Delsarte–Yudin bounds for 100 particles on the sphere S² with the Gaussian core exp(−20r²)

N = 100 classical particles lie on the unit sphere in ℝ³, and r is the chord between two. The energy E sums exp(−20r²) over all 4950 pairs, and E₀ is its minimum.

Bounds are rounded outwards (lower ones down, upper ones up). Gaps come from the printed bounds, and shares of the gap are rounded so that they add up.

With t = x·y = 1 − r²/2, a pair has f(t) = exp(40t − 40). The zonal polynomials of S² are P₁ = t, P₂ = (3t² − 1)/2, P₃ = (5t³ − 3t)/2, P₄ = (35t⁴ − 30t² + 3)/8, P₅ = (63t⁵ − 70t³ + 15t)/8, P₆ = (231t⁶ − 315t⁴ + 105t² − 5)/16, P₇ = (429t⁷ − 693t⁵ + 315t³ − 35t)/16, … By the addition theorem, each structure factor S_k = 1 + (1/50) Σ_pairs P_k(t) is a sum of squares. For h = Σ c_k P_k,
E = 5000 c₀ − 50 h(1) + Σ_pairs (f − h) + 50 Σ_(k≥1) c_k S_k,
so E₀ ≥ 5000 c₀ − 50 h(1) if h ≤ f and c₁, c₂, … ≥ 0.

Where should h touch f? The uniform moments are ⟨t^j⟩ = 0, 1/3, 0, 1/5, 0, 1/7, 0, 1/9, 0, … If S₁ to S_m vanished, a particle's 99 partners would have Σ t^j = 100⟨t^j⟩ − 1 = −1, 97/3, −1, 19, −1, 93/7, −1, 91/9, −1, … up to j = m. Rule m, the Gauss or Radau quadrature for these sums, puts w partners at each root t of a polynomial. As f's derivatives are nonnegative, its Hermite interpolant there is an h ≤ f. Each has c_k ≥ 0, and proves E₀ ≥ 50 Σ w f. The last column is the rule's own 1 + Σ w P_(m+1)(t), which no real configuration can make negative. The table skips some m, and its entries are calculated from the unrounded t and w.
m | polynomial | t (w) | f(t) | lower bound | S_(m+1)
1 | 99t + 1 | −0.010 (99) | 2.8×10⁻¹⁸ | 1×10⁻¹⁴ | −48
2 | (t + 1)(147t − 47) | −1 (24.74), 0.320 (74.26) | 1.8×10⁻³⁵, 1.522×10⁻¹² | 5×10⁻⁹ | −53
3 | 144t² + 3t − 47 | −0.582 (49.47), 0.561 (49.53) | 3.3×10⁻²⁸, 2.363×10⁻⁸ | 5×10⁻⁵ | −37
4 | (t + 1)(235t² − 88t − 47) | −1 (10.99), −0.298 (50.7), 0.672 (37.31) | 1.8×10⁻³⁵, 2.9×10⁻²³, 2.010×10⁻⁶ | 0.003 | −39
6 | (t + 1)(77t³ − 30t² − 33t + 6) | −1 (6.18), −0.580 (32.5), 0.167 (38.38), 0.803 (21.95) | 1.8×10⁻³⁵, 3.5×10⁻²⁸, 3.4×10⁻¹⁵, 0.0003725 | 0.4 | −32
7 | 147t⁴ + 7t³ − 123t² − 3t + 12 | −0.863 (17.18), −0.348 (32.21), 0.324 (32.22), 0.840 (17.39) | 4.4×10⁻³³, 3.8×10⁻²⁴, 1.775×10⁻¹², 0.001650 | 1.4 | −26
12 | degree 7 | −1 (2), −0.857 (11.73), −0.547 (18.69), −0.134 (21.94), 0.301 (20.87), 0.674 (15.76), 0.913 (8.02) | 1.8×10⁻³⁵, 5.6×10⁻³³, 1.3×10⁻²⁷, 2.0×10⁻²⁰, 7.270×10⁻¹³, 2.129×10⁻⁶, 0.03142 | 12.59 | −19
16 | degree 9 | −1 (1.17), −0.915 (7.02), …, 0.509 (14.2), 0.759 (10.6), 0.927 (6.1) | 1.8×10⁻³⁵, 5.4×10⁻³⁴, …, 2.955×10⁻⁹, 6.496×10⁻⁵, 0.05385 | 16.456 | −7.8
17 | degree 9 | −0.971 (3.68), −0.851 (8.22), …, 0.526 (13.41), 0.764 (10.21), 0.927 (6.01) | 5.7×10⁻³⁵, 6.9×10⁻³³, …, 5.749×10⁻⁹, 7.898×10⁻⁵, 0.05499 | 16.577 | 0
The rule for m = 18 is the same. Rule 17 has S₁₉ = 21, S₂₀ = 2.0, S₂₁ = −8.5, S₂₂ = 1.1, S₂₃ = −1.6.

Rule 17 violates S₂₁ ≥ 0. Linear programs go further, with h ≤ f proved in interval arithmetic.
degree | k > 17 held at S_k ≈ 0 | nearest shells t (w) with w ≥ 0.01, uncertified | lower bound | next S_k ≤ −0.002 (k ≤ 44) | seconds
21 | 21 | 0.53 (13.16), 0.765 (10.14), 0.928 (6) | 16.593 | S₂₂ = −6.1 | 0.1
22 | 20, 21, 22 | 0.531 (13), 0.765 (10.1), 0.928 (6) | 16.598 | S₂₃ = −9.2 | 0.1
23 | 21, 22, 23 | 0.543 (11.93), 0.767 (9.94), 0.928 (5.98) | 16.621 | S₂₄ = −6.3 | 0.1
24 | 20, 21, 22, 23, 24 | 0.555 (10.45), 0.768 (9.8), 0.928 (5.96) | 16.635 | S₂₅ = −10 | 0.09
44 | 20, 21, 22, 23, 24, 25, 26, 27, 28, 29, 30, 31, 34, 35, 36, 39, 40, 41, 42, 43, 44 | 0.724 (5.55), 0.792 (5.44), 0.928 (5.84) | 16.727 | – | 0.3

The best of 1000 numerical descents has, numerically, the point group D2, 25 kinds of site and the Delaunay coordinations 5 (×12), 6 (×88), with t from −1 to 0.939. Its verified energy gives 16.727 ≤ E₀ ≤ 17.004. Relative to the upper bound, the gap is 100% at degree 1, 100% at 2, 100% at 3, 100% at 4, 98% at 6, 92% at 7, 26% at 12, 3.2% at 16, 2.5% at 17, 2.4% at 21, 2.4% at 22, 2.3% at 23, 2.2% at 24 and 1.6% at 44.

Of the remaining gap of 0.277, Σ (f − h) supplies 40.0% (all shares are uncertified, and from unrounded values). Here the trial's pairs are assigned to the relaxed optimum's nearest shell in t, for the first 7 of 20:
r | partners, relaxed | partners, trial | share of gap
0.378 | 5.84 | 5.88 | 35.7%
0.646 | 5.44 | 5.6 | 3.4%
0.742 | 5.55 | 5.76 | 0.6%
0.963 | 9.77 | 9.68 | 0.3%
1.078 | 5.05 | 5.52 | under 0.1%
1.230 | 6.46 | 4.56 | under 0.1%
1.276 | 6.46 | 8.36 | under 0.1%
The S_k supply 60.0%, with 28.9% from those that the next table leaves out. Forbidding P_k at degree 44 adds the last column to the relative gap. A 0 means zero within the solvers' tolerance.
k | c_k | relaxed S_k | trial S_k | share of gap | loss
1 | 0.0281 | 0 | 0 | 0% | 98%
2 | 0.0442 | 0 | 5.6×10⁻⁵ | 0.1% | 98%
14 | 0.00801 | 0 | 0.058 | 8.5% | 12%
15 | 0.00421 | 0 | 0.030 | 2.3% | 6.5%
16 | 0.00179 | 0 | 0.0094 | 0.3% | 2.5%
17 | 0.000497 | 0 | 1.1 | 9.8% | 0.51%
18 | 0 | 7.1 | 7.6 | 0% | 0
19 | 0 | 8.7 | 5.3 | 0% | 0
20 | 0.000242 | 0 | 0.34 | 1.5% | 0.13%
22 | 0.000773 | 0 | 0.61 | 8.6% | 0.43%

No slack term can exceed the gap, so a ground state has every r ≥ 0.09 (by interval bounds on the last f − h; the trial's least is 0.349) and S₁ ≤ 0.277/(50c₁) ≤ 0.20, or |Σx| ≤ 4.5.